The transverse-field Ising model on a 14-site fragment of the body-centred cubic lattice, at Γ = 1

With Pauli matrices on 14 sites, H = C − Γ Σ Xᵢ and C = Σ J ZᵢZⱼ over 24 bonds:
J = −1 on 1–3, 1–4, 2–4, 2–5, 3–6, 3–8, 4–6, 4–7, 4–8, 4–9, 5–7, 5–9, 6–10, 6–11, 7–11, 7–12, 8–10, 8–11, 9–11, 9–12, 10–13, 11–13, 11–14, 12–14
Bound the lowest energy E₀.

Bounds are rounded outwards (lower ones down, upper ones up), and the values g(b) are rounded down before they are summed. Errors come from the printed bounds.

C is least, −24, in 2 configurations, such as all up. So −24 − 14×1 = −38 ≤ E₀ ≤ −24. Give each site half of its bonds' energy, of size at most ½Σ|J|. Xᵢ anticommutes with that, so E₀ ≥ −4×√(1² + 1²) − 4×√(1² + 1.5²) − 4×√(1² + 2²) − 2×√(1² + 3²) ≥ −28.137.

No off-diagonal element is positive, so E₀ ≥ min Hψ/ψ over configurations, for any ψ > 0 (Barta). Take ψ = r^(C/2) with r = 0.703. If flipping site i raises C by 2bᵢ, then Hψ/ψ = Σ g(bᵢ) with g(b) = −b/2 − 0.703ᵇ, which is at least −3.121 at b = 6, −2.245 at 4, −1.848 at 3, −1.495 at 2, −1.203 at 1, −1 at 0, −0.923 at −1, −1.024 at −2, −1.379 at −3, −2.095 at −4, −5.285 at −6. The worst configuration at 8 of the 23 values of C:
C | configurations | down spins of the worst | Hψ/ψ
−24 | 2 | {} | 2g(6) + 4g(4) + 4g(3) + 4g(2) ≥ −28.594
−20 | 8 | {1} | g(6) + 5g(4) + 3g(3) + 3g(2) + g(1) + g(−2) ≥ −26.602
−18 | 16 | {3} | 2g(6) + 2g(4) + 3g(3) + 5g(2) + g(0) + g(−3) ≥ −26.13
−8 | 606 | {1,11} | g(4) + 3g(3) + 5g(2) + g(1) + 2g(0) + g(−2) + g(−6) ≥ −24.776
0 | 3352 | {4,11} | 4g(3) + 8g(0) + 2g(−6) ≥ −25.962
8 | 606 | {1,3,4,10,11} | 2g(3) + g(2) + 4g(0) + g(−1) + g(−2) + g(−3) + 3g(−4) + g(−6) ≥ −24.087
12 | 168 | {3,4,10,11} | 2g(3) + 4g(0) + 2g(−2) + 2g(−3) + 2g(−4) + 2g(−6) ≥ −27.262
24 | 2 | {3,4,5,10,11,12} | 4g(−2) + 4g(−3) + 4g(−4) + 2g(−6) ≥ −28.562
The other 15 values of C give at least −26.865, so Barta's bound is E₀ ≥ −28.594.

The eigenvector certifies −26.32170 ≤ E₀ ≤ −26.32169. It has mean X ≈ 0.33, and weight ≈ 0.65 on the 2 minima of C. Optimized Barta and Rayleigh bounds, with sizes counted after symmetry, and errors from that upper end relative to the 2.32169 that it gains below −24:
  log ψ ∝ C (1 parameter): −28.584 (97.4%) and −25.880 (19%)
  a weight per bond (4 parameters): −27.926 (69%) and −25.957 (16%)
  + ZᵢZⱼ at distance 2 (13 parameters, 0.4 s): −26.608 (12%) and −26.208 (4.9%)
  + all ZᵢZⱼ (22 parameters, 0.2 s): −26.499 (7.6%) and −26.256 (2.8%)
  + any function of each bᵢ (29 parameters, 0.5 s): −26.379 (2.5%) and −26.3120 (0.42%)
Minimizing ⟨H⟩ subject only to ⟨O†O⟩ ≥ 0 needs no enumeration. It gives −26.570 (11%; 70 moments) with O spanned by 1 and single Paulis, −26.570 (11%; 141 moments) with bond ZZ too and −26.3294 (0.33%; 838 moments, 2 s) with all bond strings.

The two simple lower bounds at other fields, each retuned:
Γ | anticommutation ≥ | r | Barta ≥ | E₀ ≤
0.25 | −24.29 | 0.531 | −24.53 | −24.14
3 | −48.98 | 0.856 | −49.13 | −44.49
10 | −142.32 | 0.9516 | −142.35 | −140.60